Temple's bound for Li₂H₅¹⁰⁺ as a centred pentagonal pyramid

Nucleus 1 (charge 3) is at (0,0,0); nuclei 2–6 (charge 1) are at height z = 0, 2 from the z axis, at azimuths 0°, 72°, …, 288°; nucleus 7 (charge 3) is at (0,0,1.6). They are held fixed. An electron in ℝ³, at distances r₁, …, r₇ from them, has H = −½Δ − 3/r₁ − 1/r₂ − … − 1/r₆ − 3/r₇ in atomic units. We enclose its ground energy E from a trial function's mean ⟨H⟩ and variance σ².

Bounds are rounded outwards (lower ones down, upper ones up), and gaps come from the printed numbers. Each basis's ⟨H⟩ and Eckart's numerator are rounded up, and ρ and Eckart's denominator down.

The point group C₅v makes the sites within {2–6} equivalent. The distances, which the sums use unrounded, are
site | to 1 | to 2 | to 3 | to 4 | to 5 | to 6 | to 7 | others' charge/distance, summed | ⟨H⟩ in its 1s orbital
1 | 0 | 2 | 2 | 2 | 2 | 2 | 1.6 | 4.38 | −8.87
2 | 2 | 0 | 2.35 | 3.80 | 3.80 | 2.35 | 2.56 | 4.05 | −4.41
7 | 1.6 | 2.56 | 2.56 | 2.56 | 2.56 | 2.56 | 0 | 3.83 | −8.33

The ground state has no node, so the group leaves it unchanged, and all trial functions below are invariant too. If ρ is at most the next level of that symmetry, then ⟨(H−E)(H−ρ)⟩ ≥ 0, so E ≥ ⟨H⟩ − σ²/(ρ − ⟨H⟩) once ⟨H⟩ < ρ. Birman–Schwinger with N Sturmian shells on each of the 7 sites and a bounded tail certifies these floors under the first three such levels:
N | lowest | second | third | time
2 | −16.1 | −16.1 | −9.40 | 20 ms
4 | −10.8 | −10.7 | −6.30 | 20 ms
6 | −9.51 | −9.07 | −5.53 | 30 ms
8 | −9.21 | −8.61 | −5.28 | 70 ms
12 | −9.06 | −8.37 | −5.15 | 0.3 s
17 | −9.013 | −8.297 | −5.112 | 4.1 s
So take ρ = −8.3.

As a first trial function u, add up
2e^(−0.8r₁²) + 10e^(−4r₁²) + 8e^(−25r₁²);
e^(−0.8r₇²) + 3e^(−4r₇²) + 3e^(−25r₇²).
With T = −½Δ and V = T − H, normalized u has ⟨T⟩ = 4.155, ⟨V⟩ = 13.025, ‖Tu‖² = 69.4, 2⟨Tu,Vu⟩ = 211.5 and ⟨V²⟩ = 239.9. So ⟨H⟩ is in [−8.871, −8.870] and σ² = ‖Hu‖² − ⟨H⟩² ≈ 69.4 − 211.5 + 239.9 − 78.7, from unrounded integrals, is at most 19.1, which gives E ≥ −8.871 − 19.1/0.57 ≥ −42.4.

Now give each site Gaussians with exponents 0.2×2.5ʲ, j = 0–31 for s, 1–10 for p, 1–6 for d and 2–4 for f, and keep their combinations of that symmetry; the interval integrals take 10 s. Temple uses the Ritz vector, and Lehmann's bound is Temple's maximized over the basis, which grows in j or in angular momentum, whichever gives the smaller σ². The split is the percentage of σ² within 0.04 of a site, from 0.04 to 0.4, and beyond 0.4 (uncertified).
basis | size | ⟨H⟩ | σ² ≤ | split | Temple | Lehmann | its gap/(−E)
s, j≤3 | 12 | −8.520 | 19.4 | 38/53/9 | −96.71 | −92.12 | 930%
s, j≤6 | 21 | −8.925 | 14.8 | 86/13/1 | −32.61 | −28.59 | 219%
s, j≤10 | 33 | −8.938 | 3.14 | 92/2/6 | −13.86 | −13.49 | 51%
s, j≤15 | 48 | −8.938 | 0.532 | 58/6/36 | −9.78 | −9.72 | 8.7%
s, j≤20 | 63 | −8.938 | 0.254 | 13/11/76 | −9.34 | −9.23 | 3.3%
sp, j≤20 | 103 | −8.9826 | 0.0515 | 59/3/38 | −9.059 | −9.054 | 0.79%
sp, j≤25 | 118 | −8.9826 | 0.0247 | 13/7/80 | −9.019 | −9.011 | 0.32%
spd, j≤25 | 148 | −8.98430 | 0.00666 | 47/7/46 | −8.9941 | −8.9930 | 0.097%
spd, j≤31 | 166 | −8.98430 | 0.00382 | 7/12/81 | −8.9899 | −8.9889 | 0.051%
spdf, j≤31 | 184 | −8.98443 | 0.00105 | 23/19/58 | −8.9860 | −8.9856 | 0.013%
In the last row Temple's bound is 0.00105/0.684 ≈ 0.0015 under ⟨H⟩, and beats the Sturmian floor −9.013.

Raising the top exponent from 1907 to 186265 divides σ² by 5.9 and lifts Temple's bound by 4.1, while the unrounded ⟨H⟩ moves by 6×10⁻⁵. A missing cusp costs variance in proportion to (charge × ψ)² at the site. The best ψ has |ψ| = 2.6 at {1}, |ψ| = 0.0096 at {2–6} and |ψ| = 0.98 at {7}, which, counting every site, predicts shares of 88%, <1% and 12%; within 0.04 of the sites, the row s, j≤10 has 90%, <1% and 10%.

Leaving out some of the 184 functions moves the two unrounded bounds as follows:
left out | ⟨H⟩ rises by | Lehmann falls by
j>10 | 5.6×10⁻⁵ | 3.7
exponents up to 0.5 | 0.00027 | 0.0043
p | 0.023 | 0.12
d | 0.0014 | 0.017
f | 0.00012 | 0.0033
those on {1} | 0.51 | 0.52
those on {2–6} | 9.6×10⁻⁵ | 0.0018
those on {7} | 0.057 | 0.025

The second level's floor from N = 6, −9.07, is under E itself and can't serve as ρ. With ρ = −8.61 from N = 8, Temple's last gap would be 0.0028 in place of 0.0015. Lehmann's method with two levels under ρ = −5.12 gives E ≥ −8.9847. Its floor for the second level of this symmetry, with the second Ritz value, puts that level in [−8.25139, −8.25123], which is [0.73304, 0.73347] above E. By Eckart's inequality, at most (⟨H⟩ − E)/(ρ − E) ≤ 0.00027/0.684 ≤ 0.00040 of the last Ritz vector's squared norm lies outside the true state. Altogether −8.9847 ≤ E ≤ −8.98443.